Sharing the field among bonds: the XYZ model in a field on a graph of six sites and six bonds

Each site has a spin ½ with Pauli matrices X, Y, Z, and a string is a product of these. Enclose the lowest eigenvalue E₀ of
  (a) H = −3X₁X₂ + Y₁Y₂ − 3X₁X₃ − 3X₂X₄ + Z₂Z₄ − 2X₃X₅ + Z₃Z₅ − 5X₄X₅ + 2Z₄Z₅ − 5X₄X₆ − Y₄Y₆ − 8Z₁ − 2Z₂ − 2Z₃ − 2Z₄ − 8Z₅ − 3Z₆
  (b) H = −18X₁X₂ − 2Y₁Y₂ − 16X₁X₃ + 2Z₁Z₃ − 7X₂X₄ + Y₂Y₄ + 2Z₂Z₄ − 18X₃X₅ − 2Y₃Y₅ − 7X₄X₅ + Y₄Y₅ + 2Z₄Z₅ − 10X₄X₆ − 2Y₄Y₆ − Z₄Z₆ − 12Z₁ − 9Z₂ − 12Z₃ − 9Z₄ − 9Z₅ − 3Z₆
  (c) H = −5X₁X₂ + Y₁Y₂ − Z₁Z₂ − 4X₁X₃ − Y₁Y₃ − Z₁Z₃ − 4X₂X₄ − Y₂Y₄ + 2Z₂Z₄ − 5X₃X₅ + Y₃Y₅ − Z₃Z₅ − 4X₄X₅ − Y₄Y₅ + 2Z₄Z₅ − 3X₄X₆ − Y₄Y₆ + 2Z₄Z₆ − 8Z₁ − 8Z₂ − 8Z₃ − 4Z₄ − 8Z₅ − 8Z₆

Bounds are rounded outwards (lower ones down, upper ones up). Percentages come from the rounded numbers as printed.

(a) Giving each term its own lowest eigenvalue, E₀ ≥ −52. On one bond, ZZ = q = ±1 is conserved, so YY = −qXX and the second Z is q times the first. That leaves two anticommuting strings, so xXX + yYY + zZZ with fields −b and −b′ has the lowest level qz − √((x − qy)² + (b + qb′)²), listed below for q = 1 and then −1. Each site's field may be divided among its bonds so as to raise the total. Split H into the left sides of
  −3X₁X₂ + Y₁Y₂ − 5Z₁ + (1/2)Z₂ ≥ min(−√(4² + (9/2)²), −√(2² + (11/2)²)) = −√145/2
  −3X₁X₃ − 3Z₁ − (1/2)Z₃ ≥ min(−√(3² + (7/2)²), −√(3² + (5/2)²)) = −√85/2
  −3X₂X₄ + Z₂Z₄ − (5/2)Z₂ − (1/2)Z₄ ≥ min(1 − √(3² + 3²), −1 − √(3² + 2²)) = −1 − √13
  −2X₃X₅ + Z₃Z₅ − (3/2)Z₃ − 2Z₅ ≥ min(1 − √(2² + (7/2)²), −1 − √(2² + (1/2)²)) = −1 − √17/2
  −5X₄X₅ + 2Z₄Z₅ − (5/2)Z₄ − 6Z₅ ≥ min(2 − √(5² + (17/2)²), −2 − √(5² + (7/2)²)) = −2 − √149/2
  −5X₄X₆ − Y₄Y₆ + Z₄ − 3Z₆ ≥ min(−√(4² + 2²), −√(6² + 4²)) = −2√13
So E₀ ≥ −4 − 3√13 − √17/2 − √85/2 − √145/2 − √149/2 ≥ −33.6121.

For an upper bound, take these blocks side by side (unnormalized, with Z = 1 on ↑):
  5|↑↑↑⟩ − 3|↑↑↓⟩ − 3|↑↓↑⟩ + 2|↑↓↓⟩ − |↓↑↑⟩ + |↓↑↓⟩ + |↓↓↑⟩ − |↓↓↓⟩ on sites 1, 2 and 3, with ⟨Z₁⟩ = 43/51, ⟨X₂⟩ = ⟨X₃⟩ = −46/51, ⟨Z₂⟩ = ⟨Z₃⟩ = 7/17, ⟨X₁X₂⟩ = ⟨X₁X₃⟩ = 26/51, ⟨Y₁Y₂⟩ = −2/17
  5|↑↑↑⟩ − 4|↑↑↓⟩ − 3|↑↓↑⟩ + |↑↓↓⟩ − 7|↓↑↑⟩ + 3|↓↑↓⟩ + 2|↓↓↑⟩ − |↓↓↓⟩ on sites 4, 5 and 6, with ⟨X₄⟩ = −18/19, ⟨Z₄⟩ = −2/19, ⟨X₅⟩ = −12/19, ⟨Z₅⟩ = 14/19, ⟨Z₆⟩ = 10/19, ⟨X₄X₅⟩ = 2/3, ⟨X₄X₆⟩ = 16/19, ⟨Y₄Y₆⟩ = 4/19, ⟨Z₄Z₅⟩ = −11/57
A term's mean is the product of its parts' means in the blocks. This gives ⟨H⟩ = −3·(26/51) − 2/17 − 3·(26/51) − 3·(−46/51)·(−18/19) + (7/17)·(−2/19) − 2·(−46/51)·(−12/19) + (7/17)·(14/19) − 5·(2/3) + 2·(−11/57) − 5·(16/19) − 4/19 − 8·(43/51) − 2·(7/17) − 2·(7/17) − 2·(−2/19) − 8·(14/19) − 3·(10/19) = −9824/323 ≤ −30.4148.

Hence −33.6121 ≤ E₀ ≤ −30.4148, a gap of 11% of the trial energy's depth below the spectrum's mean (at 0). Numerically (uncertified) E₀ ≈ −31.0323, so the lower bound has 81% of the slack.

(b) Term by term, E₀ ≥ −145. Split H into the left sides of
  −18X₁X₂ − 2Y₁Y₂ − 6Z₁ − 6Z₂ ≥ min(−√(16² + 12²), −√(20² + 0²)) = −20
  −16X₁X₃ + 2Z₁Z₃ − 6Z₁ − 6Z₃ ≥ min(2 − √(16² + 12²), −2 − √(16² + 0²)) = −18
  −7X₂X₄ + Y₂Y₄ + 2Z₂Z₄ − 3Z₂ − 3Z₄ ≥ min(2 − √(8² + 6²), −2 − √(6² + 0²)) = −8
  −18X₃X₅ − 2Y₃Y₅ − 6Z₃ − 6Z₅ ≥ −20
  −7X₄X₅ + Y₄Y₅ + 2Z₄Z₅ − 3Z₄ − 3Z₅ ≥ −8
  −10X₄X₆ − 2Y₄Y₆ − Z₄Z₆ − 3Z₄ − 3Z₆ ≥ min(−1 − √(8² + 6²), 1 − √(12² + 0²)) = −11
So E₀ ≥ −85.

Both values of q tie on every bond, as these fields are tuned to make a product state exact. With ⟨Z⟩ = 1/3 and ⟨X⟩ = 2√2/3 on every site, ⟨H⟩ = −76·(8/9) + 5·(1/9) − 54·(1/3) = −85. The bounds meet, so E₀ = −85.

(c) Term by term, E₀ ≥ −84. Split H into the left sides of
  −5X₁X₂ + Y₁Y₂ − Z₁Z₂ − 6Z₁ − (3/2)Z₂ ≥ min(−1 − √(6² + (15/2)²), 1 − √(4² + (9/2)²)) = −1 − 3√41/2
  −4X₁X₃ − Y₁Y₃ − Z₁Z₃ − 2Z₁ − (3/2)Z₃ ≥ min(−1 − √(3² + (7/2)²), 1 − √(5² + (1/2)²)) = −1 − √85/2
  −4X₂X₄ − Y₂Y₄ + 2Z₂Z₄ − (13/2)Z₂ − (1/2)Z₄ ≥ min(2 − √(3² + 7²), −2 − √(5² + 6²)) = −2 − √61
  −5X₃X₅ + Y₃Y₅ − Z₃Z₅ − (13/2)Z₃ − Z₅ ≥ min(−1 − √(6² + (15/2)²), 1 − √(4² + (11/2)²)) = −1 − 3√41/2
  −4X₄X₅ − Y₄Y₅ + 2Z₄Z₅ − Z₄ − 7Z₅ ≥ min(2 − √(3² + 8²), −2 − √(5² + 6²)) = −2 − √61
  −3X₄X₆ − Y₄Y₆ + 2Z₄Z₆ − (5/2)Z₄ − 8Z₆ ≥ min(2 − √(2² + (21/2)²), −2 − √(4² + (11/2)²)) = −2 − √185/2
So E₀ ≥ −9 − 3√41 − 2√61 − √85/2 − √185/2 ≥ −55.2404.

For an upper bound, take these blocks side by side:
  7|↑↑↑⟩ + |↓↑↓⟩ + |↓↓↑⟩ on sites 1, 2 and 3, with ⟨Z₁⟩ = 47/51, ⟨X₂⟩ = ⟨Y₂⟩ = ⟨X₃⟩ = ⟨Y₃⟩ = 0, ⟨Z₂⟩ = ⟨Z₃⟩ = ⟨Z₁Z₂⟩ = ⟨Z₁Z₃⟩ = 49/51, ⟨X₁X₂⟩ = ⟨X₁X₃⟩ = 14/51, ⟨Y₁Y₂⟩ = ⟨Y₁Y₃⟩ = −14/51
  |↑↑↓⟩ + |↑↓↑⟩ + 4|↓↑↑⟩ on sites 4, 5 and 6, with ⟨X₄⟩ = ⟨Y₄⟩ = ⟨X₅⟩ = ⟨Y₅⟩ = 0, ⟨Z₄⟩ = −7/9, ⟨Z₅⟩ = ⟨Z₆⟩ = 8/9, ⟨X₄X₅⟩ = ⟨X₄X₆⟩ = ⟨Y₄Y₅⟩ = ⟨Y₄Y₆⟩ = 4/9, ⟨Z₄Z₅⟩ = ⟨Z₄Z₆⟩ = −8/9
This gives ⟨H⟩ = −5·(14/51) − 14/51 − 49/51 − 4·(14/51) + 14/51 − 49/51 + 2·(49/51)·(−7/9) − (49/51)·(8/9) − 4·(4/9) − 4/9 + 2·(−8/9) − 3·(4/9) − 4/9 + 2·(−8/9) − 8·(47/51) − 8·(49/51) − 8·(49/51) − 4·(−7/9) − 8·(8/9) − 8·(8/9) ≤ −48.1525.

Hence −55.2404 ≤ E₀ ≤ −48.1525, a gap of 15% of the trial energy's depth below the spectrum's mean (at 0). Numerically E₀ ≈ −50.5879, so the lower bound has 66% of the slack.